The saturation field of the ionic Hubbard model on the square lattice of coupled ladders

Spin-½ electrons move on an infinite two-dimensional lattice with sites A, B, C and D in each cell. Each cell's bonds, with the far end's cell offset in brackets, are of three types:
  α (in ladders): A–B, C–D, with t = 1
  β (in ladders): A–C, B–D, C–A(0,1), D–B(0,1), with t = 1
  γ (between ladders): B–A(1,0), D–C(1,0), with t = 0.7
Each site has four bonds.

  H = −Σ_bonds t T_ij + Σ_sites [(U/2) q_i² + ε q_i],

with T_ij = Σ_σ (c†_iσ c_jσ + h.c.) and q_i = n_i − 1. Here U = 1; ε = −1 on A and D; ε = 1 on B and C. There is n = 1 electron per site. A field adds −ω times the total Sᶻ. What is the least ω = ω_c at which the state with all spins up is a ground state?

Bounds are rounded outwards (lower ones down, upper ones up), and Lanczos's values of Δ up; a tiny safety margin can shift even round values. Percentages come from the printed bounds.

A lower bound on ω_c. The polarized state cannot hop, and is an eigenstate of H with energy 0 per site. If one flipped spin changes H by Δ, a dilute gas of them wins for ω < −Δ. Apply S⁻_A − S⁻_B − S⁻_C + S⁻_D, summed over the cells R with phase exp(ik·R) at k = (0, 0). Lanczos's recursion from this state has the diagonal elements 0, 1, 1, 1, 1 and squared couplings 13.96, 7356/349, ≈10.368, ≈21.178. Numbers marked ≈ are rounded from exact fractions, which the later steps use. Two vectors give Δ = 0.5 − √(0.25 + 13.96) ≤ −3.2696, and further ones −5.1441, −5.6340 and −6.0365.
A larger basis has every configuration, up to translation, that H reaches in a few steps from a flip within one site. With 100 of them, the lowest Δ is about −5.771 at k = (0, 0), −5.524 at (0, π/2), −4.838 at (0, π), −5.005 at (2π/3, 2π/3), −5.173 at (π, 0), −4.926 at (π, π/2) and −4.250 at (π, π). At k = (0, 0) the proved bounds are:
steps | configurations | ω_c is at least
1 | 20 | 3.6656
2 | 52 | 5.1501
3 | 100 | 5.7711
4 | 164 | 6.0820
6 | 340 | 6.3636
9 | 724 | 6.5170
10 | 884 | 6.5428
The flip can also fall apart. A hole at k = (0, 0) changes H by at most −3.3327, and a distant down electron at k = (0, 0) by at most −3.3327, so ω_c ≥ 6.6654, which is better.

An upper bound. Spread the terms of one cell of H − ωSᶻ − μ Σ q_i over equivalent places in a cluster operator h, or in several (I, II, …). The whole is then a positive sum of symmetric copies of these, so if all spins up is lowest in each, it is an exact ground state. The table has the least ω for which this was proved, with each type of term's total shared equally and with the shares optimized. In equal sharing, each of several clusters counts once for every symmetric copy that it has per cell. The equivalent sites are A ~ D and B ~ C. Sites are named by position, so B10 is site B of cell (1,0).
row | sites | bonds | equal weights | optimized | excess over 6.6654 | seconds
(a) | A00 B00; A00 C00; B00 A10 | 1α; 1β; 1γ | 7.734 | 7.150 | 7.3% | 0.1
(b) | A00 B00 C00; B00 D00 A10 | 1α 1β; 1β 1γ | 8.093 | 6.974 | 4.6% | 0.2
(c) | A00 B00 D00 A10 | 1α 1β 1γ | 7.671 | 6.895 | 3.4% | 0.1
(d) | A00 B00 C00 D00 A10 | 2α 2β 1γ | 7.261 | 6.863 | 3.0% | 0.3
(e) | B00 C00 D00 B01 C10 | 1α 2β 1γ | 6.921 | 6.846 | 2.7% | 0.2
(f) | A00 B00 C00 D00 A10 C10 | 2α 3β 2γ | 7.122 | 6.840 | 2.6% | 0.7
(g) | A00 B00 C00 D00 B01 C10 | 2α 3β 1γ | 7.392 | 6.826 | 2.4% | 0.9
(h) | A00 B00 C00 D00 A01 B01 C10 | 3α 4β 1γ | 7.601 | 6.810 | 2.2% | 2

Row (a), with sites numbered from 1 as listed, has bonds α 12 in I, β 12 in II and γ 12 in III. At ω = 7.16 and μ = 0, take
  h on I = −2 T_12 + 0.27 q_1² + 0.27 q_2² − 0.541 q_1 + 0.541 q_2 − 3.87 Sᶻ_1 − 3.87 Sᶻ_2.
  h on II = −4 T_12 + 0.541 q_1² + 0.541 q_2² − 1.081 q_1 + 1.081 q_2 − 7.74 Sᶻ_1 − 7.74 Sᶻ_2.
  h on III = −1.4 T_12 + 0.189 q_2² + 0.189 q_1² − 0.378 q_2 + 0.378 q_1 − 2.71 Sᶻ_2 − 2.71 Sᶻ_1.
All spins up has −3.87, −7.74 and −2.71. With Sᶻ lower by ½, 1, 3/2, … the lowest levels exceed that by about 0.13, 0.005, 4.00, 7.74 on I; 0.27, 0.01, 8.01, 15.48 on II; 0.09, 0.005, 2.80, 5.42 on III. So ω_c ≤ 7.16. The table's 7.150 has a separate certificate, not shown, with less rounded coefficients.

Row (b) has bonds α 12, β 13 in I and β 12, γ 13 in II. At ω = 6.98 and μ = −0.023, take
  h on I = −2 T_12 − 2.29 T_13 + 0.697 q_1² + 0.208 q_2² + 0.245 q_3² − 1.015 q_1 + 0.613 q_2 + 0.688 q_3 − 8.095 Sᶻ_1 − 3.765 Sᶻ_2 − 4.334 Sᶻ_3.
  h on II = −1.71 T_12 − 1.4 T_13 + 0.17 q_2² + 0.133 q_3² + 0.547 q_1² − 0.509 q_2 − 0.43 q_3 + 0.745 q_1 − 3.237 Sᶻ_2 − 2.628 Sᶻ_3 − 5.861 Sᶻ_1.
All spins up has −8.097 and −5.863. The levels exceed that by about 0.002, 0.004, 1.47, 3.95, 9.99, 16.19 on I; 0.002, 0.005, 1.05, 2.84, 7.25, 11.73 on II. So ω_c ≤ 6.98. The table's 6.974 has a separate certificate.

Row (d) has bonds α 12 34, β 13 24, γ 25. At ω = 6.87 and μ = 0.095, take
  h = −1.444 T_12 − 0.556 T_34 − 1.028 T_13 − 2.972 T_24 − 1.4 T_25 + 0.37 q_1² + 0.472 q_4² + 0.158 q_5² + 0.862 q_2² + 0.138 q_3² − 0.735 q_1 − 1.013 q_4 − 0.442 q_5 + 1.471 q_2 + 0.339 q_3 − 4.552 Sᶻ_1 − 6.612 Sᶻ_4 − 2.576 Sᶻ_5 − 10.785 Sᶻ_2 − 2.955 Sᶻ_3.
All spins up has −13.74. The levels exceed that by about 0.003, 0.006, 0.87, 1.88, 3.75, 6.06, 8.64, 11.79, 19.45, 27.48. So ω_c ≤ 6.87. The table's 6.863 has a separate certificate.

Row (f) has bonds α 12 34, β 13 24 56, γ 25 46. At ω = 6.84 and μ = 0, take
  h = −1.077 T_12 − 0.923 T_34 − 0.934 T_13 − 2.914 T_24 − 0.152 T_56 − 0.768 T_25 − 0.632 T_46 + 0.261 q_1² + 0.645 q_4² + 0.094 q_5² + 0.698 q_2² + 0.234 q_3² + 0.068 q_6² − 0.543 q_1 − 1.211 q_4 − 0.246 q_5 + 1.291 q_2 + 0.501 q_3 + 0.208 q_6 − 3.711 Sᶻ_1 − 8.296 Sᶻ_4 − 1.673 Sᶻ_5 − 8.827 Sᶻ_2 − 3.428 Sᶻ_3 − 1.425 Sᶻ_6.
All spins up has −13.68. The levels exceed that by about 0.05, 0.0003, 0.60, 1.26, 2.13, 3.03, 5.18, 7.24, 9.91, 12.65, 20.20, 27.36. So ω_c ≤ 6.84.

Row (h) is best, and equal weights reach only 6.921. Result: 6.6654 ≤ ω_c ≤ 6.81. So no larger complex can lie more than 0.1446 per flip below the best of the trial states. The upper bound comes from row (h), by a separate certificate that is not shown.